Heisenberg network of seven spins with a staggered mode

With Pauli matrices X, Y, Z, and no cut-off on the quanta, whose energy is the unit,
H = h + a†a + gV(a + a†), g = 0.2,
h = 0.25(X₁X₂ + Y₁Y₂ + Z₁Z₂ + X₂X₃ + Y₂Y₃ + Z₂Z₃ + X₂X₄ + Y₂Y₄ + Z₂Z₄ + X₂X₅ + Y₂Y₅ + Z₂Z₅ + X₂X₆ + Y₂Y₆ + Z₂Z₆ + X₂X₇ + Y₂Y₇ + Z₂Z₇ + X₄X₅ + Y₄Y₅ + Z₄Z₅),
V = Z₁ − Z₂ + Z₃ + Z₄ + Z₅ + Z₆ + Z₇.
Enclose the lowest energy E.

Bounds, which may include a small safety margin, are rounded outwards (lower ones down, upper ones up). Gaps come from the printed numbers.

h has the lowest level −2.250. With |A|² = A†A, dropping |a + gV|² leaves h − 0.04V² ≥ −3.548, where
V² = 7 − 2(Z₁Z₂ − Z₁Z₃ − Z₁Z₄ − Z₁Z₅ − Z₁Z₆ − Z₁Z₇ + Z₂Z₃ + Z₂Z₄ + Z₂Z₅ + Z₂Z₆ + Z₂Z₇ − Z₃Z₄ − Z₃Z₅ − Z₃Z₆ − Z₃Z₇ − Z₄Z₅ − Z₄Z₆ − Z₄Z₇ − Z₅Z₆ − Z₅Z₇ − Z₆Z₇).
The bound ignores the commutators
C = [h, V] = i(X₁Y₂ − Y₁X₂ − X₂Y₃ + Y₂X₃ − X₂Y₄ + Y₂X₄ − X₂Y₅ + Y₂X₅ − X₂Y₆ + Y₂X₆ − X₂Y₇ + Y₂X₇),
D = [V, C] = −4(X₁X₂ + Y₁Y₂ + X₂X₃ + Y₂Y₃ + X₂X₄ + Y₂Y₄ + X₂X₅ + Y₂Y₅ + X₂X₆ + Y₂Y₆ + X₂X₇ + Y₂Y₇),
C†C = 12 − 2(Z₁Z₂ − X₁X₃ − Y₁Y₃ − X₁X₄ − Y₁Y₄ − X₁X₅ − Y₁Y₅ − X₁X₆ − Y₁Y₆ − X₁X₇ − Y₁Y₇ + Z₂Z₃ + Z₂Z₄ + Z₂Z₅ + Z₂Z₆ + Z₂Z₇ − X₃X₄ − Y₃Y₄ − X₃X₅ − Y₃Y₅ − X₃X₆ − Y₃Y₆ − X₃X₇ − Y₃Y₇ − X₄X₅ − Y₄Y₅ − X₄X₆ − Y₄Y₆ − X₄X₇ − Y₄Y₇ − X₅X₆ − Y₅Y₆ − X₅X₇ − Y₅Y₇ − X₆X₇ − Y₆Y₇).

Eigenstates have ⟨[H, Va]⟩ = ⟨(C − V)a − gV²⟩ = 0. Adding cg times this and its adjoint turns the square into |a + g(1 − c)V − gcC|², and leaves h − g²[(1 + c²)V² − c(1 − c)D + c²C†C]. Its lowest level, a lower bound on E for any c, is at least −3.542 at c = 0.02, −3.539 at 0.03, −3.537 at 0.05, −3.541 at 0.1 and −3.562 at 0.15 (near the best of eleven values tried, 70 ms in all). For c = 0.05 the operator is
h − 0.0401V² + 0.0019D − 0.0001C†C.

The adiabatic bound works with the coordinate q = (a + a†)/2 instead. The zero-point energy of an oscillator of frequency κ gives a†a ≥ (1 − κ²)q² − (1 − κ)/2, and what is left can be minimized at each q. The lowest level of h + 0.4qV is concave in q, so it lies above its chords, and its slope is at most 2.8 in size. At q = 0, ±0.2, …, ±1.6 it is at least −2.251, −2.593, −2.945, −3.32, −3.853, −4.388, −4.927, −5.468, −6.011. With κ = 0.15 the worst piece is −1.681 − 2.705q + 0.9775q² − 0.425, at q ≈ 1.384, so E ≥ −3.978. A finer and wider grid gives −3.978 at κ = 0.15, and a coherent state at q = 1.35 gives E ≤ −3.509.

Ritz gives −2.758 with 1 quantum, −3.083 with 2, −3.427 with 4 and −3.51478 with 8. From below, E ≥ x if every 128×128 pivot Fₙ = h + n − x − (n + 1)g²VFₙ₊₁⁻¹V is positive, where a completed square shows Fₙ ≥ n/2 for large n. With that and Ritz at 22 quanta, E is in [−3.5155590, −3.5155589] (0.4 s). Relative to the shift from h's level (≈ 1.27) the gaps are 2.6% (square), 1.7% (commutator) and 36% (adiabatic).

uncertified means | h | V² | D | C†C
lowest level at c = 0 | −1.70 | 46.17 | 10.05 | 24.00
at c = 0.05 | −1.70 | 46.31 | 9.82 | 24.00
Ritz state, with ⟨a†a⟩ ≈ 1.8 | −1.68 | 46.59 | 9.24 | 24.00

As g varies, with the lower bounds on the left:
g | square | commutator (c) | adiabatic (κ) | E | coherent state
0.05 | −2.301 | −2.299 (0.15) | −2.476 (0.8) | [−2.297, −2.296] | −2.294
0.1 | −2.456 | −2.449 (0.1) | −2.742 (0.55) | [−2.440, −2.439] | −2.433
0.15 | −2.748 | −2.740 (0.05) | −3.161 (0.2) | [−2.724, −2.723] | −2.718
0.2 | −3.548 | −3.537 (0.05) | −3.978 (0.15) | [−3.516, −3.515] | −3.509
0.3 | −5.897 | −5.883 (0.05) | −6.341 (0.05) | [−5.859, −5.858] | −5.853
0.4 | −9.256 | −9.243 (0.03) | −9.715 (0.05) | [−9.223, −9.222] | −9.219